Two-electron density-matrix bounds for doublet BC, (7e, 8o)

The bond length is set to 1.42 Å. H is the Coulomb Hamiltonian of 7 electrons in the 8 natural orbitals of a ²B₁ CASSCF/def2-SVP solution, with 2 inner orbitals (2 a₁) kept full. This finite model is defined by its integrals in double precision, and its lower bounds say nothing about the continuum.

Orbitals (C2v labels; main atomic weights):
1 (a₁): σ; C 2s 47%, B 2s 26%
2 (b₂): π; C 2p 58%, B 2p 42%
3 (a₁): mixed σ; C 2p 32%, B 2s 31%, C 2s 21%
4 (b₁): π; C 2p 70%, B 2p 30%
5 (a₁): mixed σ; C 2p 36%, B 2p 35%
6 (b₂): π*; B 2p 57%, C 2p 43%
7 (b₁): π*; B 2p 69%, C 2p 30%
8 (a₁): σ*; B 2p 32%, B 2s 23%, C 2s 22%

The determinant Φ with occupations |22210000⟩ and unpaired spins up lies at −62.1331 hartree. E is H's lowest doublet eigenvalue, in millihartree (mEh) from there, and −E will be called the correlation energy. How closely does each positivity condition bound E, and what does it forbid?

Energy bounds are rounded outwards (lower ones down, upper ones up). The gaps and percentages that follow come from the printed numbers, and are rounded down where marked ≥.

⟨H⟩ is linear in the one- and two-electron density matrices (the moments), so its minimum under conditions that every state obeys is a lower bound, here certified in interval arithmetic. The minimizing moments are called the optimum. With annihilators a, occupations n = a†a and their total N, ⟨B†B⟩ ≥ 0 for any linear combination B of monomials aa (D), a†a† (Q) or a†a (G). For aaa (T1) or a†aa (T2), the three-electron terms cancel in ⟨B†B + BB†⟩ ≥ 0. With S_z = S = 1/2, the sum rules are ⟨X(N↑ − 4)⟩ = ⟨X(N↓ − 3)⟩ = ⟨XS₊⟩ = 0 for X = 1 or a†a. They fix 6 ↑↑, 12 ↑↓ and 3 ↓↓ electron pairs, and 6, 20 and 10 hole pairs. The 876 distinct moments fill blocks of these sizes.
operators | A₁ | A₂ | B₁ | B₂
D, Q, ΔS_z = 0 | 24 | 8 | 16 | 16
D, Q, ΔS_z = ±1 | 8 | 4 | 8 | 8
G, ΔS_z = 0 | 48 | 16 | 32 | 32
G, ΔS_z = ±1 | 24 | 8 | 16 | 16
T1, ΔS_z = ±1/2 | 64 | 48 | 56 | 56
T1, ΔS_z = ±3/2 | 12 | 16 | 14 | 14
T2, ΔS_z = ±1/2 | 224 | 144 | 184 | 184
T2, ΔS_z = ±3/2 | 64 | 48 | 56 | 56

H couples Φ by V = 172 mEh to a function with occupations |22012000⟩ that lies Δ = 233 above it, so those two alone reach about Δ/2 − √(V² + Δ²/4) = −91. Full CI (588 ²B₁ functions) gives a state Ψ with the leading weights |22210000⟩ 0.709, |22012000⟩ 0.141, |21111100⟩ 0.038, |22111000⟩ 0.025, |20210200⟩ 0.018, |22101010⟩ 0.013 and occupations 1.977, 1.878, 1.586, 0.971, 0.403, 0.125, 0.044, 0.015. Another doublet lies only about 3.5 mEh higher, so an optimum may resemble a mixture of states more than Ψ. Ψ proves E ≤ −198.89 and is numerically exact, so a lower bound's gap to that is its own slack. Among cheaper upper bounds, CISD (78 functions) gives −168, CISDT (248 functions) gives −178 and CISDTQ (460 functions) gives −197.26, with excitations counted by orbital occupations.

In the ladder, Pauli caps each spin orbital at one electron. An eigenvalue is the least value of a condition's mean square over B with coefficients of norm 1, and the last column has those below −10⁻⁵ of the next two conditions, at each optimum.
conditions | E ≥ | gap | gap over −E | seconds | eigenvalues
D | −2577 | 2378.11 | 1196% | 0.5 | Q −2.2, G −8.1
D+Pauli | −2076 | 1877.11 | 944% | 0.5 | Q −1.0, G −3.3
DQ | −1284 | 1085.11 | 546% | 0.7 | G −1.9, T1 −0.45
DG | −257.1 | 58.21 | 29% | 0.7 | Q −0.16, T1 −0.17
DQG | −244.1 | 45.21 | 23% | 0.9 | T1 −0.046, T2 −0.047
DQG+T1 | −227.7 | 28.81 | 14% | 1.8 | T2 −0.014
DQG+T2 | −204.71 | 5.82 | 2.9% | 10 | T1 −0.0052
DQG+T1+T2 | −204.58 | 5.69 | 2.9% | 13 | –

D alone lets orbital 1 [σ] hold 2.98 electrons, and Pauli closes 21% of the D gap.

The D+Pauli optimum violates Q, for example on orbitals 1 [σ] and 3 [mixed σ]. Take B₁ = a†₁↑a†₁↓ and B₂ = a†₃↑a†₃↓.
rounded mean of | Ψ | D+Pauli
B₁†B₁ = (1−n₁↑)(1−n₁↓) = 1 − n₁↑ − n₁↓ + n₁↑n₁↓ | 0.003 | −0.081
B₂†B₂ = (1−n₃↑)(1−n₃↓) = 1 − n₃↑ − n₃↓ + n₃↑n₃↓ | 0.162 | −0.112
B₁†B₂ = a₁↓a₁↑a†₃↑a†₃↓ = a†₃↑a†₃↓a₁↓a₁↑ | 0.007 | −0.866
The last column's −0.112 for B₂ is already impossible, and the cross term makes it worse. For B = B₁ + B₂, ⟨B†B⟩ = −0.081 − 0.112 − 2×0.866 = −1.925, against 0.179 in Ψ. In all, Q closes 42% of the D+Pauli gap. Imposing this 2×2 block alone gives E ≥ −2023, or 6.7% of the gain from Q. All of Q on these 2 orbitals gives E ≥ −2021, or 6.9% of that gain.

The DQ optimum violates G, for example on orbitals 2 [π] and 6 [π*]. Take B₁ = a†₆↑a₂↓ and B₂ = a†₂↑a₆↓.
rounded mean of | Ψ | DQ
B₁†B₁ = n₂↓(1−n₆↑) = n₂↓ − n₂↓n₆↑ | 0.916 | −0.019
B₂†B₂ = (1−n₂↑)n₆↓ = n₆↓ − n₂↑n₆↓ | 0.039 | −0.106
B₁†B₂ = a†₂↓a₆↑a†₂↑a₆↓ = −a†₂↑a†₂↓a₆↓a₆↑ | 0.155 | 0.755
The last column's −0.106 for B₂ is already impossible, and the cross term makes it worse. For B = B₁ − B₂, ⟨B†B⟩ = −0.019 − 0.106 − 2×0.755 = −1.635, against 0.645 in Ψ. In all, G closes 96% of the DQ gap. Imposing this 2×2 block alone gives E ≥ −1264, or 1.9% of the gain from G. All of G on these 2 orbitals gives E ≥ −1241, or 4.1% of that gain.

The DG optimum violates Q, for example on orbitals 2, 4 [π]. Take B₁ = a†₂↑a†₂↓ and B₂ = a†₄↑a†₄↓.
rounded mean of | Ψ | DG
B₁†B₁ = (1−n₂↑)(1−n₂↓) = 1 − n₂↑ − n₂↓ + n₂↑n₂↓ | 0.029 | 0.057
B₂†B₂ = (1−n₄↑)(1−n₄↓) = 1 − n₄↑ − n₄↓ + n₄↑n₄↓ | 0.033 | 0.045
B₁†B₂ = a₂↓a₂↑a†₄↑a†₄↓ = a†₄↑a†₄↓a₂↓a₂↑ | 0.000 | −0.084
In the last column the cross term's size exceeds the Cauchy–Schwarz limit √(0.057×0.045) = 0.051. For B = B₁ + B₂, ⟨B†B⟩ = 0.057 + 0.045 − 2×0.084 = −0.066, against 0.062 in Ψ. In all, Q closes 22% of the DG gap. Imposing this 2×2 block alone gives E ≥ −256.4, or 5.4% of the gain from Q. All of Q on these 2 orbitals gives E ≥ −256.4, or 5.4% of that gain.

The DQG optimum violates T1, for example on orbitals 3, 5 [mixed σ]. For B = a₅↓a₅↑a₃↓ (braces are anticommutators), {B†, B} = n₃↓n₅↑n₅↓ + (1−n₃↓)(1−n₅↑)(1−n₅↓) = 1 − n₃↓ − n₅↑ − n₅↓ + n₃↓n₅↑ + n₃↓n₅↓ + n₅↑n₅↓ has the mean 0.010 in Ψ, but −0.030 in that optimum. In all, T1 closes 36% of the DQG gap. Imposing this inequality alone gives E ≥ −243.7, or 2.4% of the gain from T1. All of T1 on these 2 orbitals gives E ≥ −243.6, or 3.0% of that gain.

The DQG optimum violates T2, for example on orbitals 2 [π] and 6, 7 [π*]. For B = a†₇↑a₆↑a₂↑, {B†, B} = n₂↑n₆↑(1−n₇↑) + (1−n₂↑)(1−n₆↑)n₇↑ = n₇↑ + n₂↑n₆↑ − n₂↑n₇↑ − n₆↑n₇↑ has the mean 0.017 in Ψ, but −0.012 in that optimum. In all, T2 closes 87% of the DQG gap. Imposing this inequality alone gives E ≥ −243.9, or 0.5% of the gain from T2. All of T2 on these 3 orbitals gives E ≥ −243.8, or 0.8% of that gain.

The DQG+T1 optimum violates T2, for example on orbitals 1 [σ], 3 [mixed σ] and 8 [σ*]. Take B₁ = a†₃↑a₃↓a₁↓ and B₂ = a†₃↑a₈↓a₁↓.
rounded mean of | Ψ | DQG+T1
{B₁†, B₁} = n₁↓(1−n₃↑)n₃↓ + (1−n₁↓)n₃↑(1−n₃↓) = n₃↑ − n₁↓n₃↑ + n₁↓n₃↓ − n₃↑n₃↓ | 0.0253 | 0.0196
{B₂†, B₂} = n₁↓(1−n₃↑)n₈↓ + (1−n₁↓)n₃↑(1−n₈↓) | 0.0039 | 0.0006
{B₁†, B₂} = [n₁↓(1−n₃↑) − (1−n₁↓)n₃↑]a†₃↓a₈↓ = (n₁↓ − n₃↑)a†₃↓a₈↓ | −0.0011 | 0.0065
In the last column the cross term's size exceeds the Cauchy–Schwarz limit √(0.0196×0.0006) = 0.0034. For B = B₁ − 3B₂, ⟨B†B + BB†⟩ = 0.0196 + 9×0.0006 − 6×0.0065 = −0.0140, against 0.0670 in Ψ. In all, T2 closes 80% of the DQG+T1 gap. Imposing this 2×2 block alone gains next to nothing. All of T2 on these 3 orbitals gains next to nothing.

The optima's moments, here and above, are uncertified. In this selection, n with no arrow counts both spins, and S is an orbital's spin.
rounded mean of | Ψ | DQG+T1+T2 | DQG+T1 | DQG | DQ
n₁ | 1.977 | 1.971 | 1.957 | 1.949 | 1.247
n₂ | 1.878 | 1.554 | 1.460 | 1.426 | 0.966
n₃ | 1.586 | 1.573 | 1.554 | 1.572 | 1.085
n₄ | 0.971 | 1.252 | 1.301 | 1.292 | 0.961
n₅ | 0.403 | 0.431 | 0.505 | 0.533 | 0.852
n₆ | 0.125 | 0.116 | 0.110 | 0.107 | 0.744
n₇ | 0.044 | 0.086 | 0.092 | 0.093 | 0.716
n₈ | 0.015 | 0.017 | 0.020 | 0.028 | 0.428
a†₅↑a†₅↓a₃↓a₃↑ | −0.339 | −0.333 | −0.320 | −0.319 | 0.001
a†₆↑a†₆↓a₂↓a₂↑ | −0.155 | −0.111 | −0.108 | −0.098 | −0.755
a†₆↑a†₆↓a₃↓a₃↑ | −0.043 | −0.044 | −0.060 | −0.065 | −0.257
S₅·S₆ | −0.029 | −0.027 | −0.025 | −0.033 | −0.068
S₂·S₃ | −0.029 | −0.024 | −0.021 | −0.014 | −0.126

So −204.58 ≤ E ≤ −198.89. CISD provably holds at least 168/244.1 ≥ 68.8% of the correlation energy by DQG, and 168/204.58 ≥ 82.1% by DQG+T1+T2.